Free energy of the Ashkin–Teller model on the triangular lattice

The infinite triangular lattice has a site at each integer (x,y). Bonds join sites that differ by (1,0), (0,1) or (1,−1). Each site has an arrow at 0, 1, 2 or 3 right angles. δᵢⱼ is 1 for parallel arrows, oᵢⱼ is 1 for opposite ones, and both are otherwise 0. The Boltzmann weight has a factor (7/8)^δᵢⱼ · (4/3)^oᵢⱼ for each bond. Z sums these weights on a box of N sites with free boundaries. Bound p = lim (ln Z)/N, which is −βf per site.

Bounds are rounded outwards (lower ones down, upper ones up). Gaps and percentages come from the printed numbers.

The best product state found is uniform. By Gibbs–Bogoliubov, p is at least any state's entropy plus its mean log weight, here ln 4 + (3/4) ln(7/8) + (3/4) ln(4/3), so p ≥ 1.5019.

Order the sites by y, then x, and write the weight as a product of one factor W per site, which depends on that site and on a few earlier ones, its shield. Summing over the last site turns its W into a number R(shield), and so on backwards, so each site multiplies Z by between min R and max R. Moving a positive factor from some sites in one W to their translates in another leaves p unchanged, and can make R more even. Site 0 is the origin, and its shield is the first k of 1, 2, … = (−1,0), (1,−1), (0,−1), (2,−1), (3,−1), (−2,0), (4,−1), (−3,0). Shield states are listed up to rotations and reflections of all the spins together.

With nothing moved, only the sites that interact with site 0 matter.
W = (7/8)^(δ₀₁ + δ₀₂ + δ₀₃) · (4/3)^(o₀₁ + o₀₂ + o₀₃), so R(000) = 0.670 + 2 + 2.370 = 5.040, R(001) = R(010) = R(011) = 0.766 + 0.875 + 1.778 + 1.333 = 4.752, R(002) = R(020) = R(022) = 1.0208 + 2 + 1.5556 ≈ 4.576, R(012) = R(013) = R(021) = 2×1.167 + 0.875 + 1.333 = 4.542.
Hence, rounding outwards, 4.541 ≤ e^p ≤ 5.041, and 1.513 ≤ p ≤ 1.618.

At k = 3, move factors from 1,3 to 0,2 and 2,3 to 0,1.
W = (7/8)^(δ₀₁ + δ₀₂ + δ₀₃) · (4/3)^(o₀₁ + o₀₂ + o₀₃) · (24/23)^(δ₀₂ − δ₁₃) · (71/70)^(δ₀₁ − δ₂₃) · (28/29)^(o₀₁ − o₂₃), so R(000) = 4.722, R(001) = 4.735, R(002) = 1.1190 + 2×1.0357 + 1.5556 = 4.746, R(010) = 4.542, R(011) = 4.685, R(012) = 4.556, R(013) = 4.722, R(020) = 4.568, R(021) = 4.567, R(022) = 1.5556 + 2×0.9859 + 1.0140 ≈ 4.541.
Hence, rounding outwards, 4.541 ≤ e^p ≤ 4.747, and 1.513 ≤ p ≤ 1.558.

At k = 4, move factors from 1,2 to 0,4; 1,3 to 0,2 and 2,3 to 0,1.
W = (7/8)^(δ₀₁ + δ₀₂ + δ₀₃) · (4/3)^(o₀₁ + o₀₂ + o₀₃) · (33/32)^(δ₀₄ − δ₁₂) · (37/36)^(δ₀₁ + δ₀₂ − δ₁₃ − δ₂₃) · (53/54)^(o₀₁ + o₀₂ − o₁₃ − o₂₃). The 36 sums run from R(0211) = 2×1.177 + 0.902 + 1.333 = 4.589 to R(0123) = 1.222 + 0.916 + 1.167 + 1.375 = 4.680.
Hence, rounding outwards, 4.589 ≤ e^p ≤ 4.680, and 1.523 ≤ p ≤ 1.544.

Next, arbitrary moved factors are optimized for each side separately, the lower one by a local search. The upper bound is then the Markov entropy decomposition, which replaces the entropy per site by that of a site given its shield. Gaps are relative to Δ = p − 1.5019, the gain over uniformly random states, which is 0.0325 at the midpoint of the best bounds.
k | shield states | p ≥ | p ≤ | gap/Δ | time
3 | 10 | 1.517 | 1.556 | 120% | 0.05 s
4 | 36 | 1.5325 | 1.5364 | 12% | 0.07 s
5 | 136 | 1.5326 | 1.5361 | 11% | 0.08 s
6 | 528 | 1.53422 | 1.53456 | 1.0% | 0.2 s
7 | 2,080 | 1.53423 | 1.53455 | 0.98% | 0.8 s
8 | 8,256 | 1.534372 | 1.534399 | 0.083% | 13 s

Adding (−3,0) at k = 8 divides the gap by 12, while adding (4,−1) at k = 7 removes 5.9% of it. The Bethe approximation, 1.5386, lies 13% of Δ above the best upper bound. At k = 6, the upper bound is 1.618 with nothing moved, no better with one-site factors, 1.53566 with pairs, 1.53460 with triples and 1.53456 with four-site factors, as with all factors.

The local distribution that attains the k = 8 upper bound has, uncertified, ⟨δᵢⱼ⟩ = 0.218 and ⟨oᵢⱼ⟩ = 0.307, against 0.250 and 0.250 in the product state. With the weight (4/3)^(oᵢⱼ) changed to w^(oᵢⱼ), the bounds on p are these.
w | product state ≥ | k = 6 ≥ | k = 6 ≤
11/10 | 1.357 | 1.366798 | 1.366830
6/5 | 1.422 | 1.44016 | 1.44028
5/4 | 1.453 | 1.47591 | 1.47610
4/3 | 1.501 | 1.53422 | 1.53456
3/2 | 1.590 | 1.64633 | 1.64723
5/3 | 1.669 | 1.7530 | 1.7550
5/2 | 2.035 | 2.222 | 2.251